6 particles with the Riesz repulsion 1/r² in a periodic 3D cell

6 identical classical particles lie in a periodic cell of volume 6, which is the primitive cell of an fcc lattice. They and their images interact by v(r) = 1/r², in a uniform neutralizing background. Enclose e₀, the least value of the energy per particle e.

Bounds, including those on the frustration, are rounded outwards (lower ones down, upper ones up). Gaps come from the printed bounds.

The edges are 2.04, 2.04, 2.04, and the wave exp(2πik·x) with indices (n₁ n₂ n₃) has k² = q/8.32, where q = 3n₁² + 3n₂² + 3n₃² − 2n₁n₂ − 2n₁n₃ − 2n₂n₃. Take Ewald's split v = s + w with s = ∫ exp(−τr²) dτ over τ > π, and let a hat denote the Fourier transform. Then e = b + ½ Σ s(r) + ½ Σ m ŵ(k). The first sum is over a particle's partners and images, averaged over particles, and the second over k ≠ 0, with m = |Σ exp(2πik·x)|²/36. The constant is b = [−ŝ(0) − w(0)]/2 = −4.71238898. Both sums are nonnegative, so e₀ ≥ −4.713.

A Bravais lattice fits if its reciprocal basis has integer indices with determinant ±6. The best found are:
basis | q | first three r (partners) | ½ Σ s | ½ Σ m ŵ | e, at most
(1 −1 0) (1 0 2) (2 1 0) | 8, 11, 11 | 1.02 (4), 1.178 (6), 1.317 (4) | 0.106135214 | 0.095270774 | −4.51098299
(1 −1 0) (1 1 2) (1 2 0) | 8, 8, 11 | 0.962 (2), 1.02 (2), 1.127 (4) | 0.1283 | 0.1147 | −4.4693
(1 1 2) (0 1 −1) (2 0 0) | 8, 8, 12 | 0.833 (2), 1.178 (6), 1.442 (12) | 0.195 | 0.143 | −4.374
(1 0 1) (0 1 2) (2 2 0) | 4, 11, 16 | 0.76 (2), 0.962 (2), 1.02 (2) | 0.380 | 0.398 | −3.934
The best of 304 numerical descents is lower by 0.01498348. Its fractional coordinates are about (0 0 0), (0 0.33 0.33), (0 0.67 0.67), (0.5 0.17 0.83), (0.5 0.5 0.17), (0.5 0.83 0.5). A particle's nearest partners average 6 at 1.08 and 6 at 1.18, and its verified energy gives e₀ ≤ −4.52596647.

Following Delsarte and Yudin, move a function g(x) = Σ g_k cos(2πk·x)/6 from the first sum to the second. Both stay nonnegative if g lies below s summed over images and g_k ≥ −ŵ(k), and the bound rises by [g₀ − g(0)]/2. Linear programs find g, and Taylor bounds on boxes prove the inequality. Gaps are relative to the 0.186 between b and the upper bound. Unused waves have g_k = 0, so their ½ Σ m ŵ is dropped, which is listed for the best trial on the same scale. The relaxed (dual) optimum can give an unused wave an impossible m ≤ −0.002, and the first with k² < 5.5 is named.
q up to | waves | lower bound | gap | dropped | violated | seconds
3 | 8 | −4.673 | 79% | 48% | m(1 1 0) = −0.33 | 0.1
4 | 14 | −4.6172 | 49% | 48% | m(2 2 0) = −0.14 | 0.1
8 | 26 | −4.5913 | 35% | 30% | m(2 2 0) = −0.18 | 0.2
20 | 112 | −4.526089 | 0.066% | under 0.1% | – | 0.3 (second of two passes)
27 | 168 | −4.52597339 | 0.0037% | under 0.1% | – | 0.1
40 | 282 | −4.52596704 | 0.00031% | under 0.1% | – | 0.2
So −4.52596704 ≤ e₀ ≤ −4.52596647. The smallest gaps also reflect the solver's tolerance, which tightens from row to row.

Some waves of the best certificate, with m averaged over those related by symmetry (uncertified; 0 means zero within the solvers' tolerance):
indices | number | q | k | ŵ | ŵ + g_k | m, relaxed | m, trial
(1 1 1) | 8 | 3 | 0.600 | 0.692 | 0.655 | 0 | 0
(1 1 0) | 6 | 4 | 0.693 | 0.372 | 0.304 | 0 | 0
(2 1 1) | 12 | 8 | 0.981 | 0.0448 | 0 | 0.13 | 0.13
(2 2 1) | 24 | 11 | 1.150 | 0.0108 | 0 | 0.38 | 0.38
(2 2 2) | 8 | 12 | 1.201 | 0.00683 | 0 | 0.25 | 0.25
(2 2 0) | 6 | 16 | 1.387 | 0.00115 | 0.0026 | 0 | 0
(3 2 2) | 24 | 19 | 1.511 | 0.000316 | 0.0041 | 0 | 0
(3 2 1) | 24 | 20 | 1.550 | 0.000206 | 0 | 0.13 | 0.13
(3 3 2) | 24 | 24 | 1.698 | 3.83×10⁻⁵ | 0 | 0.25 | 0.25

The infinite fcc crystal has e = −4.53718472. This cell provably frustrates it, by between 0.0112 and 0.0113 per particle.